Lower bounds from smaller clusters, for charges (−1, −1, −1, +1, +2) of masses (5, 5, 3, 2, 1)

Five point charges move in continuous three-dimensional space, with H = Σ pᵢ²/2mᵢ + Σᵢ<ⱼ qᵢqⱼ/rᵢⱼ and ħ = 1. Particles 1 to 5 have charges −1, −1, −1, +1, +2 and masses 5, 5, 3, 2, 1. E is the bottom of the spectrum, at zero total momentum, with identical particles symmetric in space. Labels such as 14 name groups of particles. Bound E by splitting H.

Bounds are rounded outwards (lower ones down, upper ones up), with each ν in the sums over pairs rounded down. Gaps, and percentages of them, come from the printed numbers.

If H is split into pieces, E is at least the sum of their ground energies. An attraction −g/r with kinetic energy νk²/2, where the momentum k is conjugate to the separation, has the ground energy −g²/(2ν). An isolated pair has ν = 1/mᵢ + 1/mⱼ:
attracting pairs | g | ν | energy alone
14, 24 | 1 | 0.7 | −5/7
15, 25 | 2 | 1.2 | −5/3
34 | 1 | 5/6 | −0.6
35 | 2 | 4/3 | −1.5

Drop the repulsions (12, 13, 23, 45) and divide each particle's kinetic energy equally among its attractions. Rounded down, the pairs get ν₁₄ = ν₂₄ = 4/15; ν₁₅ = ν₂₅ = 13/30; ν₃₄ = 1/3; ν₃₅ = 0.5, so E ≥ −½[2 × 1/(4/15) + 2 × 4/(13/30) + 1/(1/3) + 4/0.5] ≥ −18.481. Better, particle 1 gives 0.37 to 14 and 0.63 to 15; 2 gives 0.37 to 24 and 0.63 to 25; 3 gives 0.29 to 34 and 0.71 to 35; 4 gives 0.35 to 14, 0.35 to 24 and 0.3 to 34; 5 gives 0.37 to 15, 0.37 to 25 and 0.26 to 35. Then ν₁₄ = ν₂₄ = 0.249; ν₁₅ = ν₂₅ = 0.496; ν₃₄ = 0.2466; ν₃₅ = 0.4966, and E ≥ −½[2 × 1/0.249 + 2 × 4/0.496 + 1/0.2466 + 4/0.4966] ≥ −18.136.

At zero total momentum p₁ can be eliminated, and any combination Σcₙpₙ with cⱼ − cᵢ = 1 (and c₁ = 0) is conjugate to the separation of i and j. A semidefinite program picks
k₁₄ = 0.41p₂ + 0.415p₃ + p₄ + 0.295p₅, ν₁₄ = 0.377
k₁₅ = 0.43p₂ + 0.442p₃ + 0.309p₄ + p₅, ν₁₅ = 0.736
k₂₄ = −0.41p₂ + 0.005p₃ + 0.59p₄ − 0.115p₅, ν₂₄ = 0.377
k₂₅ = −0.43p₂ + 0.012p₃ − 0.121p₄ + 0.57p₅, ν₂₅ = 0.736
k₃₄ = −0.504p₃ + 0.496p₄ − 0.108p₅, ν₃₄ = 0.409
k₃₅ = −0.525p₃ − 0.107p₄ + 0.475p₅, ν₃₅ = 0.798
To three decimals, Σνk² is 0.399p₂² + 0.533p₃² + 0.699p₄² + 1.198p₅² + 0.399p₂·p₃ + 0.399p₂·p₄ + 0.399p₂·p₅ + 0.399p₃·p₄ + 0.399p₃·p₅ + 0.4p₄·p₅, and twice the kinetic energy is 0.4p₂² + 0.533p₃² + 0.7p₄² + 1.2p₅² + 0.4p₂·p₃ + 0.4p₂·p₄ + 0.4p₂·p₅ + 0.4p₃·p₄ + 0.4p₃·p₅ + 0.4p₄·p₅. Unrounded, the latter minus the former is positive semidefinite. So E ≥ −½[2 × 1/0.377 + 2 × 4/0.736 + 1/0.409 + 4/0.798] ≥ −11.817.

A triple can also keep part of a repulsion. Each takes a positive part of the kinetic form, which fixes its three ν (rounded here, with their shares of the isolated values; the rest of each is spent in triples that lack that pair). Its energy is at least inf (hφ)/φ for its Hamiltonian h and any φ > 0 (Barta). Here log φ is a polynomial of 255 terms in compactified distances, and Bernstein expansions verify the infimum. With optimized shares:
145 (and likewise 245): potential −0.61/r₁₄ − 0.58/r₁₅ + 0.69/r₄₅, with ν₁₄ = 0.2980 (43%), ν₁₅ = 0.2694 (22%), ν₄₅ = 0.0348 (2.3%). Its pair 14 alone would have −0.6243, and the triple is above −0.6296.
345: potential −0.57/r₃₄ − 0.5/r₃₅ + 0.62/r₄₅, with ν₃₄ = 0.3423 (41%), ν₃₅ = 0.2730 (20%), ν₄₅ = 0.0185 (1.2%). Its pair 34 alone would have −0.4746, and the triple is above −0.4771.
124: potential −0.2/r₁₄ − 0.2/r₂₄ + 0.19/r₁₂, with ν₁₄ = 0.1258 (18%), ν₂₄ = 0.1258 (18%), ν₁₂ = 0.0034 (0.85%). Its pair 14 alone would have −0.1590, and the triple is above −0.1921.
134 (and likewise 234): potential −0.19/r₁₄ − 0.215/r₃₄ + 0.21/r₁₃, with ν₁₄ = 0.1168 (17%), ν₃₄ = 0.1397 (17%), ν₁₃ = 0.0041 (0.77%). Its pair 34 alone would have −0.1654, and the triple is above −0.1807.
125: potential −0.78/r₁₅ − 0.78/r₂₅ + 0.81/r₁₂, with ν₁₅ = 0.4182 (35%), ν₂₅ = 0.4182 (35%), ν₁₂ = 0.0148 (3.7%). Its pair 15 alone would have −0.7274, and the triple is above −0.8160.
135 (and likewise 235): potential −0.64/r₁₅ − 0.75/r₃₅ + 0.79/r₁₃, with ν₁₅ = 0.3269 (27%), ν₃₅ = 0.4169 (31%), ν₁₃ = 0.0189 (3.5%). Its pair 35 alone would have −0.6746, and the triple is above −0.6793.
So E ≥ −2 × 0.6296 − 0.4771 − 0.1921 − 2 × 0.1807 − 0.8160 − 2 × 0.6793 ≥ −4.465.

From above, 300 correlated Gaussians give E ≤ −3.421, in ball arithmetic. Relative to that energy:
pieces | E ≥ | gap | seconds
pairs, equal shares | −18.481 | 440% | –
pairs, tuned shares | −18.136 | 430% | –
pairs, mixed momenta | −11.817 | 245% | 0.05
triples | −4.465 | 31% | 130
Thus −4.465 ≤ E ≤ −3.421, from the row for triples. Triples close 88% of the gap that pairs leave.

The rest is uncertified. The triples' own trial energies add up to −4.437, so up to about 2.7% of their gap comes from bounding them, and the rest from the splitting. With the repulsions dropped, the best triples would give about −11.4. In the Gaussian state the repulsion is 0.980 (12), 1.73 (13, 23) and 1.56 (45), or 51% of the pairs' gap of 8.396. Each triple's mean in that state exceeds its bound. The last column is the loss, relative to |E|, of the best splitting without that triple and its copies.
triple | mean | excess, over all copies | loss without it
145 (×2) | −0.4996 | 0.2600 | 31%
345 | −0.3529 | 0.1242 | 9.1%
124 | −0.1201 | 0.0720 | 0.78%
134 (×2) | −0.1157 | 0.1300 | 3.4%
125 | −0.6694 | 0.1466 | 24%
135 (×2) | −0.5244 | 0.3098 | 41%

The relaxations' optimal ⟨1/r⟩, beside the Gaussian state's:
pairs | coupling | pairs' optimum | triples' optimum | Gaussians
12 | +1 | dropped | 0.78 | 0.980
13, 23 | +1 | dropped | 0.68 | 0.865
14, 24 | −1 | 2.65 | 1.3 | 1.06
15, 25 | −2 | 2.72 | 1.5 | 1.41
34 | −1 | 2.44 | 1.2 | 0.985
35 | −2 | 2.51 | 1.3 | 1.19
45 | +2 | dropped | 0.58 | 0.782